A lower bound worked in full for trioxidane (HOOOH), (4e, 4o)

The model geometry is C2, with these bond lengths in Å: O1–O2, O2–O3 1.40; O1–H1, O3–H2 0.97. Angles: O3–O2–O1 108°, H1–O1–O2 103°. Dihedral: O3–O2–O1–H1 82°. H is the Coulomb Hamiltonian of 4 electrons in the 4 natural orbitals of a ¹A CASSCF/cc-pVDZ solution, with 11 inner orbitals (6 a, 5 b) kept full.

Orbitals (C2 labels; main atomic weights):
1 (a): σ(O–O); O2 2p 54%, O1/O3 2p 43%
2 (b): σ(O–O); O1/O3 2p 55%, O2 2p 43%
3 (a): σ*(O–O); O1/O3 2p 48%, O2 2p 32%
4 (b): σ*(O–O); O2 2p 50%, O1/O3 2p 41%

With E_pq = Σ_σ a†_pσ a_qσ, and leaving out the constant energy of the nuclei and inner orbitals, H = Σ h_pq E_pq + ½ Σ (pq|rs)(E_pq E_rs − δ_qr E_ps). The integrals below, rounded to whole millihartrees (mEh), define this finite model, whose lower bounds say nothing about the continuum. Those not related to them by permutation symmetry are zero.
h₁₁ = −2300, h₂₂ = −2262, h₃₃ = −1748, h₄₄ = −1687, h₁₃ = 297, h₂₄ = 263
(11|11) = 589, (22|22) = 561, (33|33) = 676, (44|44) = 684, (11|22) = 547, (11|33) = 616, (11|44) = 588, (22|33) = 578, (22|44) = 600, (33|44) = 631
(12|12) = 112, (13|13) = 174, (14|14) = 68, (23|23) = 95, (24|24) = 174, (34|34) = 131
(11|13) = −111, (11|24) = −74, (12|14) = 54, (12|23) = 72, (12|34) = 115, (13|22) = −55, (13|24) = 146, (13|33) = −106, (13|44) = −96, (14|23) = 78, (14|34) = 63, (22|24) = −66, (23|34) = 81, (24|33) = −60, (24|44) = −120

Enclose its lowest singlet energy E by a trial state and a certificate short enough to check.

Energy bounds are rounded outwards (lower ones down, upper ones up), and floors on eigenvalues and the certificate's constant are rounded down. Gaps come from the printed energies.

The determinant Φ with occupations |2200⟩ has E₀ = 2h₁₁ + 2h₂₂ + (11|11) + (22|22) + 4(11|22) − 2(12|12) = −6010. These orthogonal functions have its spin:
E₃₁E₄₂Φ, with squared norm 4 and coupling to Φ 4(13|24) − 2(14|23) = 428
E₃₁²Φ/2, with coupling to Φ (13|13) = 174, lies −2h₁₁ + 2h₃₃ − (11|11) + (33|33) − 4(11|22) + 4(22|33) + 2(12|12) − 2(23|23) = 1349 above it
E₄₂²Φ/2, with coupling to Φ (24|24) = 174
E₃₂²Φ/2, with coupling to Φ (23|23) = 95
E₄₁²Φ/2, with coupling to Φ (14|14) = 68
On Φ and these, H − E₀ has the lower triangle [0; 428, 6872; 174, 354, 1349; 174, 354, 0, 1525; 95, −386, 112, 131, 1295; 68, −386, 131, 112, 0, 1409]. The coefficients 1, −0.06, −0.1, −0.09, −0.07, −0.05 give E ≤ −6010 − 69.0809/1.0399 ≤ −6076.43. Full CI, which is numerically exact, gives E ≤ −6098.707, so the correlation energy E₀ − E is 88.707 mEh.

On 4 electrons, H is a sum over pairs of K = (h + h′)/3 + v, where h and h′ act on the pair's two electrons and v is their repulsion. A singlet has on average 3 singlet and 3 triplet pairs. Each costs at least K's lowest eigenvalue for its spin (the D condition). The normalized pair 11 has 2×(−2300)/3 + 589 = −944.3, and 12 has (−2300 − 2262)/3 + 547 ± 112. Here are K's blocks, as rounded lower triangles, each with a floor on its eigenvalues that was proved by exact elimination.
Singlet 11, 13, 22, 24, 33, 44: [−944.3; −17.0, −559.3; 112.0, 101.8, −947.0; 76.4, 193.0, 30.6, −542.3; 174.0, −9.9, 95.0, 114.6, −489.3; 68.0, 89.1, 174.0, −45.7, 131.0, −440.7] ≥ −1088.5
Singlet 12, 14, 23, 34: [−861.7; 67.7, −673.0; 116.0, 261.0, −663.7; 224.0, 66.0, 108.7, −383.0] ≥ −972.4
Triplet 12, 14, 23, 34: [−1085.7; −40.3, −809.0; 28.0, −31.0, −853.7; 68.0, −60.0, 53.3, −645.0] ≥ −1100.6
Triplet 13, 24: [−907.3; 37.0, −890.3] ≥ −936.8
So E ≥ −3×1088.5 − 3×1100.6 = −6567.3, a gap of 528% of the correlation energy.

Holes give the Q condition. The full shell has the Fock elements F₁₁ = −2300 + 589 + 2×547 − 112 + 2×616 − 174 + 2×588 − 68 = 1437, F₂₂ = −2262 + 561 + 2×547 − 112 + 2×578 − 95 + 2×600 − 174 = 1368, F₃₃ = −1748 + 676 + 2×616 − 174 + 2×578 − 95 + 2×631 − 131 = 2178, F₄₄ = −1687 + 684 + 2×588 − 68 + 2×600 − 174 + 2×631 − 131 = 2262, F₁₃ = −357 and F₂₄ = −326, and the energy tr(h + F) = −752. Its 4 holes have −F for h and the same repulsion, and form 3 singlet and 3 triplet pairs.
Singlet 11, 13, 22, 24, 33, 44: [−369.0; 11.3, −415.0; 112.0, 101.8, −351.0; 76.4, 193.0, 60.3, −436.0; 174.0, 18.4, 95.0, 114.6, −776.0; 68.0, 89.1, 174.0, −16.0, 131.0, −824.0] ≥ −975.5
Singlet 12, 14, 23, 34: [−276.0; 88.7, −577.0; 136.0, 261.0, −509.0; 224.0, 86.0, 129.7, −718.0] ≥ −831.2
Triplet 12, 14, 23, 34: [−500.0; −19.3, −713.0; 8.0, −31.0, −699.0; 68.0, −40.0, 32.3, −980.0] ≥ −996.8
Triplet 13, 24: [−763.0; 37.0, −784.0] ≥ −812.0
So E ≥ −752 − 3×975.5 − 3×996.8 = −6668.9, a gap of 643%.

Subtracting squares first does better. Let γ_pq = ⟨E_pq⟩ and Γ_pq,rs = Σ_στ ⟨a†_pσ a†_qτ a_sτ a_rσ⟩ = Γ_qp,sr = Γ_rs,pq in a real state, so that ⟨H⟩ = Σ h_pq γ_pq + ½ Σ (pr|qs) Γ_pq,rs. ‖B‖² is ⟨B†B⟩ summed over any spin components, and P†_pq = a†_p↑a†_q↓ + a†_q↑a†_p↓ (one term if p = q).
s₁ = ‖P†₁₂ + 0.43P†₂₃ + 0.36P†₁₄ + 0.16P†₃₄‖² = 2.6802 − 1.1296γ₁₁ − 1.1849γ₂₂ − 0.2105γ₃₃ − 0.1552γ₄₄ − 0.9752γ₁₃ − 0.8576γ₂₄ + Γ₁₂,₁₂ + Γ₁₂,₂₁ + 0.1296Γ₁₄,₁₄ + 0.1296Γ₁₄,₄₁ + 0.1849Γ₂₃,₂₃ + 0.1849Γ₂₃,₃₂ + 0.0256Γ₃₄,₃₄ + 0.0256Γ₃₄,₄₃ + 0.72Γ₁₂,₁₄ + 0.86Γ₁₂,₂₃ + 0.86Γ₁₂,₃₂ + 0.32Γ₁₂,₃₄ + 0.72Γ₁₂,₄₁ + 0.32Γ₁₂,₄₃ + 0.3096Γ₁₄,₂₃ + 0.3096Γ₁₄,₃₂ + 0.1152Γ₁₄,₃₄ + 0.1152Γ₁₄,₄₃ + 0.1376Γ₂₃,₃₄ + 0.1376Γ₂₃,₄₃
s₂ = ‖P†₂₂ + 0.89P†₁₁ + 0.2P†₃₃ + 0.17P†₄₄‖² = 1.861 − 0.7921γ₁₁ − γ₂₂ − 0.04γ₃₃ − 0.0289γ₄₄ + 0.39605Γ₁₁,₁₁ + 0.5Γ₂₂,₂₂ + 0.02Γ₃₃,₃₃ + 0.01445Γ₄₄,₄₄ + 0.89Γ₁₁,₂₂ + 0.178Γ₁₁,₃₃ + 0.1513Γ₁₁,₄₄ + 0.2Γ₂₂,₃₃ + 0.17Γ₂₂,₄₄ + 0.034Γ₃₃,₄₄
s₃ = ‖E₁₃ + 0.98E₂₄ + 0.25E₃₁ + 0.24E₄₂‖² = 0.0625γ₁₁ + 0.0576γ₂₂ + γ₃₃ + 0.9604γ₄₄ + 1.0625Γ₁₃,₃₁ + 1.018Γ₂₄,₄₂ + 0.5Γ₁₁,₃₃ + 0.97Γ₁₂,₃₄ + 2.08Γ₁₄,₃₂ + 0.4704Γ₂₂,₄₄
s₄ = ‖P†₂₂ + 0.55P†₁₃ + 0.52P†₂₄ + 0.14P†₄₄‖² = 2.1654 − 0.3025γ₁₁ − 1.2704γ₂₂ − 0.3025γ₃₃ − 0.29γ₄₄ − 1.1856γ₂₄ + 0.3025Γ₁₃,₁₃ + 0.3025Γ₁₃,₃₁ + 0.5Γ₂₂,₂₂ + 0.2704Γ₂₄,₂₄ + 0.2704Γ₂₄,₄₂ + 0.0098Γ₄₄,₄₄ + 1.1Γ₁₃,₂₂ + 0.572Γ₁₃,₂₄ + 0.572Γ₁₃,₄₂ + 0.154Γ₁₃,₄₄ + 1.04Γ₂₂,₂₄ + 0.14Γ₂₂,₄₄ + 0.1456Γ₂₄,₄₄
s₅ = ‖P†₁₁ + 0.48P†₂₄ + 0.16P†₃₃ + 0.11P†₁₃‖² = 1.5106 − 1.0121γ₁₁ − 0.2304γ₂₂ − 0.0377γ₃₃ − 0.2304γ₄₄ − 0.2552γ₁₃ + 0.5Γ₁₁,₁₁ + 0.0121Γ₁₃,₁₃ + 0.0121Γ₁₃,₃₁ + 0.2304Γ₂₄,₂₄ + 0.2304Γ₂₄,₄₂ + 0.0128Γ₃₃,₃₃ + 0.22Γ₁₁,₁₃ + 0.96Γ₁₁,₂₄ + 0.16Γ₁₁,₃₃ + 0.1056Γ₁₃,₂₄ + 0.0352Γ₁₃,₃₃ + 0.1056Γ₁₃,₄₂ + 0.1536Γ₂₄,₃₃
s₆ = ‖E₂₃ + 0.89E₁₄ + 0.13E₃₂ + 0.1E₄₁‖² = 0.01γ₁₁ + 0.0169γ₂₂ + γ₃₃ + 0.7921γ₄₄ + 0.8021Γ₁₄,₄₁ + 1.0169Γ₂₃,₃₂ + 0.178Γ₁₁,₄₄ + 0.4314Γ₁₂,₄₃ + 1.806Γ₁₃,₄₂ + 0.26Γ₂₂,₃₃
s₇ = ‖E₁₄ + 0.67E₃₄‖² = 1.4489γ₄₄ + Γ₁₄,₄₁ + 0.4489Γ₃₄,₄₃ + 1.34Γ₁₄,₄₃
s₈ = ‖P†₂₃ − 0.43P†₁₄ − 0.27P†₁₂ − 0.06P†₃₄‖² = 2.5228 − 0.2578γ₁₁ − 1.0729γ₂₂ − 1.0036γ₃₃ − 0.1885γ₄₄ + 0.4884γ₁₃ − 0.1122γ₂₄ + 0.0729Γ₁₂,₁₂ + 0.0729Γ₁₂,₂₁ + 0.1849Γ₁₄,₁₄ + 0.1849Γ₁₄,₄₁ + Γ₂₃,₂₃ + Γ₂₃,₃₂ + 0.0036Γ₃₄,₃₄ + 0.0036Γ₃₄,₄₃ + 0.2322Γ₁₂,₁₄ − 0.54Γ₁₂,₂₃ − 0.54Γ₁₂,₃₂ + 0.0324Γ₁₂,₃₄ + 0.2322Γ₁₂,₄₁ + 0.0324Γ₁₂,₄₃ − 0.86Γ₁₄,₂₃ − 0.86Γ₁₄,₃₂ + 0.0516Γ₁₄,₃₄ + 0.0516Γ₁₄,₄₃ − 0.12Γ₂₃,₃₄ − 0.12Γ₂₃,₄₃

In ⟨H⟩ − 143s₁ − 118.2s₂ − 201.2s₃ − 111s₄ − 87s₅ − 136.3s₆ − 62.9s₇ − 11s₈, these coefficients change:
constant: −2.6802×143 − 1.861×118.2 − 2.1654×111 − 1.5106×87 − 2.5228×11 ≥ −1002.78
γ₁₁: −2300 + 1.1296×143 + 0.7921×118.2 − 0.0625×201.2 + 0.3025×111 + 1.0121×87 − 0.01×136.3 + 0.2578×11 ≈ −1934.31
γ₂₂: −2262 + 1.1849×143 + 118.2 − 0.0576×201.2 + 1.2704×111 + 0.2304×87 − 0.0169×136.3 + 1.0729×11 ≈ −1815.39
γ₃₃: −1748 + 0.2105×143 + 0.04×118.2 − 201.2 + 0.3025×111 + 0.0377×87 − 136.3 + 1.0036×11 ≈ −2002.77
γ₄₄: −1687 + 0.1552×143 + 0.0289×118.2 − 0.9604×201.2 + 0.29×111 + 0.2304×87 − 0.7921×136.3 − 1.4489×62.9 + 0.1885×11 ≈ −1999.41
γ₁₃: 594 + 0.9752×143 + 0.2552×87 − 0.4884×11 ≈ 750.28
γ₂₄: 526 + 0.8576×143 + 1.1856×111 + 0.1122×11 ≈ 781.47
Γ₁₁,₁₁: 294.5 − 0.39605×118.2 − 0.5×87 ≈ 204.19
Γ₁₂,₁₂: 547 − 143 − 0.0729×11 ≈ 403.2
Γ₁₂,₂₁: 112 − 143 − 0.0729×11 ≈ −31.8
Γ₁₃,₁₃: 616 − 0.3025×111 − 0.0121×87 ≈ 581.37
Γ₁₃,₃₁: 174 − 1.0625×201.2 − 0.3025×111 − 0.0121×87 ≈ −74.41
Γ₁₄,₁₄: 588 − 0.1296×143 − 0.1849×11 ≈ 567.43
Γ₁₄,₄₁: 68 − 0.1296×143 − 0.8021×136.3 − 62.9 − 0.1849×11 ≈ −124.79
Γ₂₂,₂₂: 280.5 − 0.5×118.2 − 0.5×111 = 165.9
Γ₂₃,₂₃: 578 − 0.1849×143 − 11 ≈ 540.56
Γ₂₃,₃₂: 95 − 0.1849×143 − 1.0169×136.3 − 11 ≈ −81.04
Γ₂₄,₂₄: 600 − 0.2704×111 − 0.2304×87 ≈ 549.94
Γ₂₄,₄₂: 174 − 1.018×201.2 − 0.2704×111 − 0.2304×87 ≈ −80.88
Γ₃₃,₃₃: 338 − 0.02×118.2 − 0.0128×87 ≈ 334.52
Γ₃₄,₃₄: 631 − 0.0256×143 − 0.0036×11 ≈ 627.3
Γ₃₄,₄₃: 131 − 0.0256×143 − 0.4489×62.9 − 0.0036×11 ≈ 99.06
Γ₄₄,₄₄: 342 − 0.01445×118.2 − 0.0098×111 ≈ 339.2
Γ₁₁,₁₃: −222 − 0.22×87 = −241.14
Γ₁₁,₂₂: 112 − 0.89×118.2 ≈ 6.8
Γ₁₁,₂₄: 108 − 0.96×87 = 24.48
Γ₁₁,₃₃: 174 − 0.178×118.2 − 0.5×201.2 − 0.16×87 ≈ 38.44
Γ₁₁,₄₄: 68 − 0.1513×118.2 − 0.178×136.3 ≈ 25.85
Γ₁₂,₁₄: −148 − 0.72×143 − 0.2322×11 ≈ −253.51
Γ₁₂,₂₃: 144 − 0.86×143 + 0.54×11 = 26.96
Γ₁₂,₃₂: −110 − 0.86×143 + 0.54×11 = −227.04
Γ₁₂,₃₄: 292 − 0.32×143 − 0.97×201.2 − 0.0324×11 ≈ 50.72
Γ₁₂,₄₁: 108 − 0.72×143 − 0.2322×11 ≈ 2.49
Γ₁₂,₄₃: 156 − 0.32×143 − 0.4314×136.3 − 0.0324×11 ≈ 51.08
Γ₁₃,₂₂: 144 − 1.1×111 = 21.9
Γ₁₃,₂₄: 230 − 0.572×111 − 0.1056×87 ≈ 157.32
Γ₁₃,₃₃: −212 − 0.0352×87 ≈ −215.06
Γ₁₃,₄₂: 156 − 0.572×111 − 0.1056×87 − 1.806×136.3 ≈ −162.84
Γ₁₃,₄₄: 126 − 0.154×111 ≈ 108.91
Γ₁₄,₂₃: 230 − 0.3096×143 + 0.86×11 ≈ 195.19
Γ₁₄,₃₂: 292 − 0.3096×143 − 2.08×201.2 + 0.86×11 ≈ −161.31
Γ₁₄,₃₄: −192 − 0.1152×143 − 0.0516×11 ≈ −209.04
Γ₁₄,₄₃: 126 − 0.1152×143 − 1.34×62.9 − 0.0516×11 ≈ 24.67
Γ₂₂,₂₄: −132 − 1.04×111 = −247.44
Γ₂₂,₃₃: 95 − 0.2×118.2 − 0.26×136.3 ≈ 35.92
Γ₂₂,₄₄: 174 − 0.17×118.2 − 0.4704×201.2 − 0.14×111 ≈ 43.72
Γ₂₃,₃₄: 162 − 0.1376×143 + 0.12×11 ≈ 143.64
Γ₂₃,₄₃: −120 − 0.1376×143 + 0.12×11 ≈ −138.36
Γ₂₄,₃₃: 162 − 0.1536×87 ≈ 148.64
Γ₂₄,₄₄: −240 − 0.1456×111 ≈ −256.16
Γ₃₃,₄₄: 131 − 0.034×118.2 ≈ 126.98
Sharing each, unrounded, among its equal moments gives new integrals, and a new K.
Singlet 11, 13, 22, 24, 33, 44: [−881.17; 6.33, −805.40; 6.80, 15.49, −878.46; 17.31, −2.76, 9.23, −802.54; 38.44, 24.77, 35.92, 105.10, −666.14; 25.85, 77.01, 43.72, 3.06, 126.98, −654.53] ≥ −887.94
Singlet 12, 14, 23, 34: [−878.51; 4.73, −868.60; 25.01, 16.94, −813.21; 50.90, 32.86, 132.89, −607.70] ≥ −887.94
Triplet 12, 14, 23, 34: [−814.90; 2.25, −619.02; 1.95, 178.25, −651.12; −0.18, 8.19, 10.75, −805.83] ≥ −814.94
Triplet 13, 24: [−656.59; 160.08, −640.78] ≥ −808.97
So E ≥ −1002.78 − 3×887.94 − 3×814.94 = −6111.42, a gap of 14%, and with the short trial state −6111.42 ≤ E ≤ −6076.43.

What each square buys, with the weights optimized afresh each time:
square | E ≥ with those up to it | E ≥ with all but it
s₁ | −6399 | −6393
s₂ | −6265.1 | −6305
s₃ | −6222.8 | −6225.7
s₄ | −6180.5 | −6177.0
s₅ | −6131.8 | −6152.3
s₆ | −6122.3 | −6131.2
s₇ | −6114.0 | −6121.5
s₈ | −6111.0 | −6114.0

A semidefinite program over all squares of aa, a†a† and a†a (DQG) certifies −6101.02 (a gap of 2.6%, in 0.03 s). Adding T1 and T2′, the sums of two squares of cubic operators whose three-electron terms cancel, gives −6098.786 (a gap of 0.089%, in 0.08 s).